Band gap of a local-pseudopotential model of the GaAs/InAs (001) monolayer superlattice

The lattice is tetragonal (P4̄m2), with a = 4.14 Å and c/a = 1.4. In conventional axes, a primitive cell has Ga at (0, 0, 0), and In at (1/2, 1/2, 1/2), and As at (0, 1/2, 1/4) and (1/2, 0, 3/4). Reciprocal vectors G = (h, j, l) have integer entries, and a position τ has phase G·τ = 2π(hτ₁ + jτ₂ + lτ₃).

In eV, an electron has H = 8.78 |k + G|² + V, where |G|² = h² + j² + (la/c)², with no spin–orbit coupling and no cutoff on G. V(G) is the mean of w exp(−iG·τ) over the four atoms' positions τ. The model's form factors w vanish except at these G and their images under symmetry:

G | G² | w of Ga | w of In | w of As
(0, 0, 1) | 0.510 | −4.56 | −3.71 | −7
(1, 0, 0) | 1 | −3.18 | −2.66 | −5.43
(1, 0, 1) | 1.510 | −2.17 | −1.9 | −4.08
(1, 1, 0) | 2 | −1.57 | −1.53 | −2.92
(0, 0, 2) | 2.041 | −1.51 | −1.48 | −2.84
(1, 1, 1) | 2.510 | −0.91 | −0.89 | −2.06
(1, 0, 2) | 3.041 | −0.32 | −0.3 | −1.31
(2, 0, 0) | 4 | 0.41 | 0.49 | −0.34
(1, 1, 2) | 4.041 | 0.43 | 0.51 | −0.31
(2, 0, 1) | 4.510 | 0.68 | 0.79 | 0.02
(0, 0, 3) | 4.592 | 0.72 | 0.84 | 0.08
(2, 1, 0) | 5 | 0.88 | 1.02 | 0.32
(2, 1, 1) | 5.510 | 0.95 | 1.09 | 0.47
(1, 0, 3) | 5.592 | 0.95 | 1.08 | 0.48
(2, 0, 2) | 6.041 | 0.89 | 1.01 | 0.51
(1, 1, 3) | 6.592 | 0.77 | 0.87 | 0.5

The lowest eight bands Eₙ(k) are filled. Bound the gap Δ = min E₉(k) − max E₈(k) over the whole zone.

Bounds on V, |k| and the bands are rounded outwards (lower ones down, upper ones up), and scaled squared distances up. Unless stated otherwise, percentages and bounds on Δ come from the printed numbers.

Each species' structure factor gives the Fourier coefficients:

G | count | Σ exp(−iG·τ), Ga | Σ exp(−iG·τ), In | Σ exp(−iG·τ), As | V(G)
(0, 0, 1) | 2 | 1 | −1 | 0 | −0.213
(1, 0, 0) | 4 | 1 | −1 | 0 | −0.13
(1, 0, 1) | 8 | 1 | 1 | −2i | −1.018 + 2.04i
(1, 1, 0) | 4 | 1 | 1 | −2 | 0.685
(0, 0, 2) | 2 | 1 | 1 | −2 | 0.673
(1, 1, 1) | 8 | 1 | −1 | 0 | −0.005
(1, 0, 2) | 8 | 1 | −1 | 0 | −0.005
(2, 0, 0) | 4 | 1 | 1 | 2 | 0.055
(1, 1, 2) | 8 | 1 | 1 | 2 | 0.08
(2, 0, 1) | 8 | 1 | −1 | 0 | −0.028
(0, 0, 3) | 2 | 1 | −1 | 0 | −0.03
(2, 1, 0) | 8 | 1 | −1 | 0 | −0.035
(2, 1, 1) | 16 | 1 | 1 | 2i | 0.51 + 0.235i
(1, 0, 3) | 8 | 1 | 1 | 2i | 0.508 + 0.24i
(2, 0, 2) | 8 | 1 | 1 | −2 | 0.22
(1, 1, 3) | 8 | 1 | −1 | 0 | −0.025

With their counts, the sizes add up to about 40.2, and subdividing the cell proves V ≥ −17.1. Symmetry and time reversal leave 1/16 of the zone, a polyhedron with corners Γ = (0, 0, 0), Z = (0, 0, 1/2), X = (1/2, 0, 0), R = (1/2, 0, 1/2), M = (1/2, 1/2, 0) and A = (1/2, 1/2, 1/2). There |k| ≤ 0.793, so beyond a cutoff H ≥ d(G) = 8.78(|G| − 0.793)² − 17.1. Once every d exceeds 14, the Ritz matrix minus Σ V|G⟩⟨G|V/(d − 14) over omitted waves (Schur) is a lower matrix, whose levels below 14 eV are lower bounds. Where a coarse search puts the edges, the two matrices give:

waves | next G² | least d | E₈ at Γ | E₉ at Γ
59 | 5 | 1 | ≤ 8.57, no lower bound | ≤ 9.12, no lower bound
123 | 8 | 19 | [7.87, 8.16] | [8.40, 8.69]
253 | 12.59 | 50 | [8.092, 8.105] | [8.6384, 8.6458]
479 | 18.37 | 90 | [8.09975, 8.09997] | [8.64261, 8.64285]

With 479 waves, the main points of the zone have these levels.

k | levels for V = 0 | lower bands, roughly | E₈ | E₉
Γ | 0, 4.48 (×2), 8.78 (×4), 13.26 (×8) | −3.8, −2.1, 2.5, 5.9, 5.9, 8.1, 8.1 | [8.09, 8.10] | [8.64, 8.65]
Z | 1.12 (×2), 9.90 (×8) | −3.2, −3.0, 4.4, 4.6, 6.6, 6.6, 7.0 | [6.96, 6.97] | [10.26, 10.27]
X | 2.20 (×2), 6.67 (×4), 10.98 (×4) | −2.7, −2.6, 3.0, 3.6, 5.4, 5.5, 6.9 | [7.33, 7.34] | [10.81, 10.82]
R | 3.31 (×4), 12.09 (×8) | −2.7, −2.6, 2.3, 2.8, 7.0, 7.2, 7.3 | [7.40, 7.41] | [9.26, 9.27]
M | 4.39 (×4), 8.87 (×8) | −2.2, −2.2, 2.0, 2.8, 5.8, 6.0, 6.0 | [6.28, 6.29] | [9.90, 9.91]
A | 5.51 (×8), 14.47 (×8) | −2.1, −2.1, 2.2, 3.1, 5.0, 5.4, 5.5 | [5.49, 5.50] | [12.97, 12.98]

In between, H(k) − 8.78|k|² is affine in k. So on a tetrahedron, the top Ritz value in the centre's eight valence states is convex, and its corner values bound E₈ from above. For E₉, add to the lower matrix a large multiple of the projector on the centre's eight lowest states. That has rank eight, so the least eigenvalue μ is still at most E₉. For any point c, μ − 8.78|k − c|² is concave in k, so its least value at the corners bounds the whole cell. With rounded entries, twelve tetrahedra give E₉ ≥ 8.32:

corners (worst 6 cells) | μ there | c | 8.78 × squared distance to c | least difference
Γ, X, (1/4, 0, 1/4), (1/4, 1/4, 1/4) | 8.33, 10.48, 9.48, 10.51 | (0.01, 0, 0) | 0.01, 2.11, 0.79, 1.34 | 8.32
(1/4, 0, 1/4), Z, R, (1/4, 1/4, 1/4) | 9.51, 9.20, 8.67, 10.46 | (0.31, 0, 0.5) | 0.32, 0.85, 0.32, 0.87 | 8.35
Γ, (1/4, 0, 0), (1/4, 1/4, 0), (1/4, 1/4, 1/4) | 8.35, 9.58, 10.41, 10.88 | Γ | 0, 0.55, 1.10, 1.38 | 8.35
Γ, Z, (1/4, 0, 1/4), (1/4, 1/4, 1/4) | 8.39, 9.74, 9.51, 10.52 | Γ | 0, 1.12, 0.83, 1.38 | 8.39
(1/4, 1/4, 1/4), X, M, A | 11.12, 9.05, 8.94, 10.04 | (0.5, 0.26, 0) | 0.83, 0.60, 0.51, 1.63 | 8.41
(1/4, 1/4, 1/4), X, R, A | 11.10, 9.42, 8.54, 9.94 | (0.5, 0.09, 0.45) | 0.96, 0.98, 0.09, 1.49 | 8.44

Conversely, E₈ ≥ 8.09975 at Γ and E₉ ≤ 8.64285 there too, so Δ ≤ 0.54310. The slack is the distance to that, as a share of its size. Now bisect the worst cell repeatedly, each half keeping its parent's bound if that is better. Here the corner values and distances aren't rounded.

tetrahedra | max E₈ ≤ | min E₉ ≥ | Δ ≥ | slack | time
3 + 3 | 11.39 | 6.51 | −4.88 | 999% | 2.6 s
12 + 12 | 9.43 | 8.33 | −1.10 | 303% | 14 s
50 + 50 | 8.51 | 8.57 | 0.06 | 89% | 66 s
200 + 200 | 8.177 | 8.642 | 0.465 | 14% | 270 s

So 0.465 ≤ Δ ≤ 0.54310 eV in this model. Before rounding, the cutoff's uncertainty in the two levels behind the upper bound makes up under 1% of this interval. Discarding the cells whose bounds rule them out puts the minimum within 0.002 of Γ, up to symmetry. The direct gap at Γ is at most 8.64285 − 8.09975 = 0.54310, and so within 0.07810 of Δ.

Measured from E₈ at Γ, band 9 at three of these points depends on the six shells with the largest sums of |V(G)|² as follows.

w set to 0 at | Γ | R | M
no shell | [0.54, 0.56] | [1.16, 1.18] | [1.80, 1.82]
G² = 1.510 | [1.60, 1.61] | [0.64, 0.66] | [−2.29, −2.28]
G² = 2 | [0.22, 0.23] | [0.52, 0.53] | [1.09, 1.10]
G² = 2.041 | [0.38, 0.39] | [0.82, 0.83] | [1.32, 1.33]
G² = 5.510 | [0.00, 0.01] | [−0.20, −0.19] | [1.03, 1.04]
G² = 5.592 | [0.59, 0.60] | [0.80, 0.81] | [1.50, 1.51]
G² = 6.041 | [0.84, 0.85] | [1.35, 1.36] | [1.88, 1.89]